Bazley's bounds for two particles in a two-dimensional trap, with softened dipolar repulsion

Two particles in ℝ² have H = ½(p₁² + p₂² + r₁² + r₂²) + V in oscillator units, with V = 8/(1 + r³) at distance r. E is the lowest level with relative angular momentum 0 (as for bosons) and an unexcited centre of mass.

Bounds are rounded outwards (lower ones down, upper ones up). Gaps come from the printed numbers.

Write the state as f(r) times the free exp(−r²/4). On f, H = 2 + K + V, and means ⟨…⟩ have the weight r exp(−r²/2). Here Krᵏ = k rᵏ − k² rᵏ⁻², so Kr² = −4 + 2r² and Kr⁴ = −16r² + 4r⁴. ⟨Krᵏ⟩ = 0 and ⟨r⟩ = μ = √(π/2) ≈ 1.253314 give ⟨r²⟩ = 2, ⟨r³⟩ = 3μ, ⟨r⁴⟩ = 8, ⟨r⁵⟩ = 15μ, ⟨r⁶⟩ = 48, ⟨r⁷⟩ = 105μ, ⟨r⁸⟩ = 384, ⟨r⁹⟩ = 945μ and ⟨r¹¹⟩ = 10395μ.

K has eigenfunctions f₀ = 1, f₁ = 1 − (1/2)r² and f₂ = 1 − r² + (1/8)r⁴, at 0, 2 and 4, and ⟨f₁²⟩ = ⟨1 − r² + (1/4)r⁴⟩ = 1 − 2 + 2 = 1 and ⟨f₂²⟩ = ⟨1 − 2r² + (5/4)r⁴ − (1/4)r⁶ + (1/64)r⁸⟩ = 1 − 4 + 10 − 12 + 6 = 1. If P projects on the first n, Schwarz's inequality gives Bazley's V ≥ P(PV⁻¹P)⁻¹P. K plus this smaller operator is an n × n matrix with all other levels untouched, so its levels are lower bounds. V⁻¹ = (1 + r³)/8 needs
⟨f₀|1 + r³|f₀⟩ = ⟨1 + r³⟩ = 1 + 3μ
⟨f₀|1 + r³|f₁⟩ = ⟨1 − (1/2)r² + r³ − (1/2)r⁵⟩ = 1 − 1 + 3μ − (15/2)μ = −(9/2)μ
⟨f₁|1 + r³|f₁⟩ = ⟨1 − r² + r³ + (1/4)r⁴ − r⁵ + (1/4)r⁷⟩ = 1 + (57/4)μ
⟨f₀|1 + r³|f₂⟩ = ⟨1 − r² + r³ + (1/8)r⁴ − r⁵ + (1/8)r⁷⟩ = (9/8)μ
⟨f₁|1 + r³|f₂⟩ = ⟨1 − (3/2)r² + r³ + (5/8)r⁴ − (3/2)r⁵ − (1/16)r⁶ + (5/8)r⁷ − (1/16)r⁹⟩ = −(207/16)μ
⟨f₂|1 + r³|f₂⟩ = ⟨1 − 2r² + r³ + (5/4)r⁴ − 2r⁵ − (1/4)r⁶ + (5/4)r⁷ + (1/64)r⁸ − (1/4)r⁹ + (1/64)r¹¹⟩ = 1 + (1947/64)μ.
Normalized, V⁻¹ ≈ [[0.5950, −0.7050, 0.1762], [−0.7050, 2.357, −2.027], [0.1762, −2.027, 4.891]], which is inverted before rounding.
n = 1 gives the level 8/(1 + 3μ) ≈ 1.681 < 2, so E − 2 ≥ 1.680.
For n = 2, inverting and adding K gives [[2.6030, 0.7784], [0.7784, 2.6570]], with lowest eigenvalue 2.63 − √(0.027² + 0.7784²) ≈ 1.851 < 4, so E − 2 ≥ 1.851.
For n = 3, inverting and adding K gives [[3.0724, 1.2795, 0.4195], [1.2795, 3.1918, 0.4478], [0.4195, 0.4478, 4.3749]], with lowest eigenvalue 1.851 < 6, so E − 2 ≥ 1.851.

Rayleigh–Ritz in the same functions gives upper bounds. Here are the bounds on E − 2, with gaps relative to V's shift of this level, about 1.86.
n | lower | upper | gap
1 | 1.680 | 3.548 | 100%
2 | 1.851 | 1.867 | 0.86%
4 | 1.8530 | 1.8619 | 0.48%
8 | 1.8584 | 1.8602 | 0.097%
16 | 1.859909 | 1.859971 | 0.0033%
32 | 1.859968971 | 1.859969005 | 1.8×10⁻⁶%
Altogether 3.859968971 ≤ E ≤ 3.859969005.